Do 5pσ and 5gσ cross in BBe⁸⁺?

An electron in ℝ³ has H = −½Δ − 5/r_A − 4/r_B in atomic units, with A and B fixed R apart. In ξ = (r_A+r_B)/R and η = (r_B−r_A)/R, the level 5pσ has axial angular momentum m = 0, 3 nodes in ξ and one node in η, and 5gσ has m = 0, no node in ξ and 4 nodes in η (the names are those of the united atom). Are their energies E(R) ever equal?

Bounds are rounded outwards (lower ones down, upper ones up). The column "apart by at least" and the percentage come from the printed bounds.

5pσ starts from charge 9's 5p as −81/50 − (216/125)R². 4sσ and 5pσ never cross, so at large R they end at −25/32 (n = 4 on A) and −1/2 (n = 4 on B) (in a tie B's state is lower, as it feels the larger neighbour), 5pσ with parabolic numbers n₁ = 3, n₂ = 0. There it is about −1/2 − 5/R + 45/(2R²).
5gσ starts from charge 9's 5g as −81/50 − 0.03740R². 1sσ, 2pσ, 3dσ, 4fσ and 5gσ never cross, so at large R they end at −25/2 (n = 1 on A), −8 (n = 1 on B), −25/8 (n = 2 on A), −2 (n = 2 on B) and −25/18 (n = 3 on A), 5gσ with parabolic numbers n₁ = 0, n₂ = 2. There it is about −25/18 − 4/R − 36/(5R²).
These series put 5pσ lower at small R and 5gσ lower at large R.

With E = −2p²/R², 2r_Ar_B(H−E) is the sum of X = −∂(ξ²−1)∂ + p²(ξ²−1) − 9Rξ on ξ > 1 and Y = −∂(1−η²)∂ + p²(1−η²) − Rη on |η| < 1. 5pσ pairs X's fourth eigenvalue α with Y's second β, and 5gσ the lowest with the fifth. As α + β grows with p and vanishes at the level, a level is above a trial energy exactly when its α + β > 0 there. On Laguerre and Legendre series, X and Y are diagonal plus a sum of squares. Dropping the squares beyond a cut gives exact floors under α and β, and zeroing the coefficients beyond it gives ceilings.
At R = 0.7 and p = 0.64, 5pσ has α ≤ −2.44 and β ≤ 2.22, so α + β ≤ −0.22; 5gσ has α ≥ −19.8 and β ≥ 20.2, so α + β ≥ 0.4. So 5pσ < −2(0.64/0.7)² < 5gσ.
At R = 1.2 and p = 1.08, 5pσ has α ≥ −2.3 and β ≥ 2.6, so α + β ≥ 0.3; 5gσ has α ≤ −21.3 and β ≤ 20.6, so α + β ≤ −0.7. So 5gσ < −2(1.08/1.2)² < 5pσ.
Hence they cross between 0.7 and 1.2. At 1.2, cuts at N Laguerre and L Legendre terms give:
N | L | 5gσ | 5pσ | apart by at least | time
5 | 6 | [−1.71, −1.67] | [−1.85, −1.58] | overlap | 5 ms
6 | 6 | [−1.710, −1.678] | [−1.624, −1.588] | 0.054 | 5 ms
7 | 8 | [−1.6788, −1.6787] | [−1.5881, −1.5880] | 0.0906 | 6 ms

Bisecting [0.7, 1.2], with cuts that enclose each level to 1/30 of their difference before rounding:
R | 5pσ | 5gσ | lower | N, L (each the larger of the two levels')
1 | [−1.636, −1.634] | [−1.660, −1.659] | 5gσ | 7, 7
0.8 | [−1.682, −1.681] | [−1.645, −1.644] | 5pσ | 8, 7
0.9 | [−1.6582, −1.6581] | [−1.6518, −1.6517] | 5pσ | 8, 7
0.95 | [−1.6465, −1.6464] | [−1.6557, −1.6555] | 5gσ | 7, 7
0.92 | [−1.65348, −1.65347] | [−1.65325, −1.65324] | 5pσ | 8, 8
0.94 | [−1.6489, −1.6487] | [−1.6549, −1.6547] | 5gσ | 8, 7
0.93 | [−1.6512, −1.6511] | [−1.6541, −1.6540] | 5gσ | 8, 7
0.925 | [−1.6524, −1.6523] | [−1.6537, −1.6536] | 5gσ | 8, 7
0.922 | [−1.65303, −1.65300] | [−1.65340, −1.65339] | 5gσ | 8, 8
A crossing lies in [0.92, 0.922], a range of 0.22%. The product RE falls as R grows, by the virial theorem, so the energy there is between 0.922×(−1.6531)/0.92 ≥ −1.6567 and 0.92×(−1.6534)/0.922 ≤ −1.6498, using long cuts for 5pσ's floor at 0.922 and its ceiling at 0.92.

There, uncertified, 5pσ has kinetic energy 1.44, ⟨ξ⟩ = 3.50 and ⟨η⟩ = −0.20 in its eigenfunctions of X and Y, and 5gσ has 1.72, 5.30 and −0.01, so the slopes differ by 0.28/0.920 ≈ 0.30. Both have m = 0, yet the non-crossing rule fails, because α is a further conserved quantity: about −2.38 for 5pσ and −20.4 for 5gσ.

Since RE falls, on a stretch [x, y] the difference 5pσ − 5gσ is at least (y × 5pσ's floor at y − x × 5gσ's ceiling at x)/y:
on [2.08, 2.5], (2.08×1.84 − 2.5×1.34)/2.5 ≥ 0.190;
on [1.79, 2.08], (1.79×1.76 − 2.08×1.41)/2.08 ≥ 0.104;
on [1.59, 1.79], (1.59×1.73 − 1.79×1.47)/1.79 ≥ 0.0667;
on [1.45, 1.59], (1.45×1.7 − 1.59×1.51)/1.59 ≥ 0.0403;
on [1.35, 1.45], (1.35×1.69 − 1.45×1.54)/1.45 ≥ 0.0334;
on [1.268, 1.35], (1.268×1.68 − 1.35×1.56)/1.35 ≥ 0.0179;
on [1.206, 1.268], (1.206×1.67 − 1.268×1.58)/1.268 ≥ 0.00834;
on [1.2, 1.206], (1.2×1.678 − 1.206×1.587)/1.206 ≥ 0.0826.
That excludes a crossing from 1.2 to 2.5.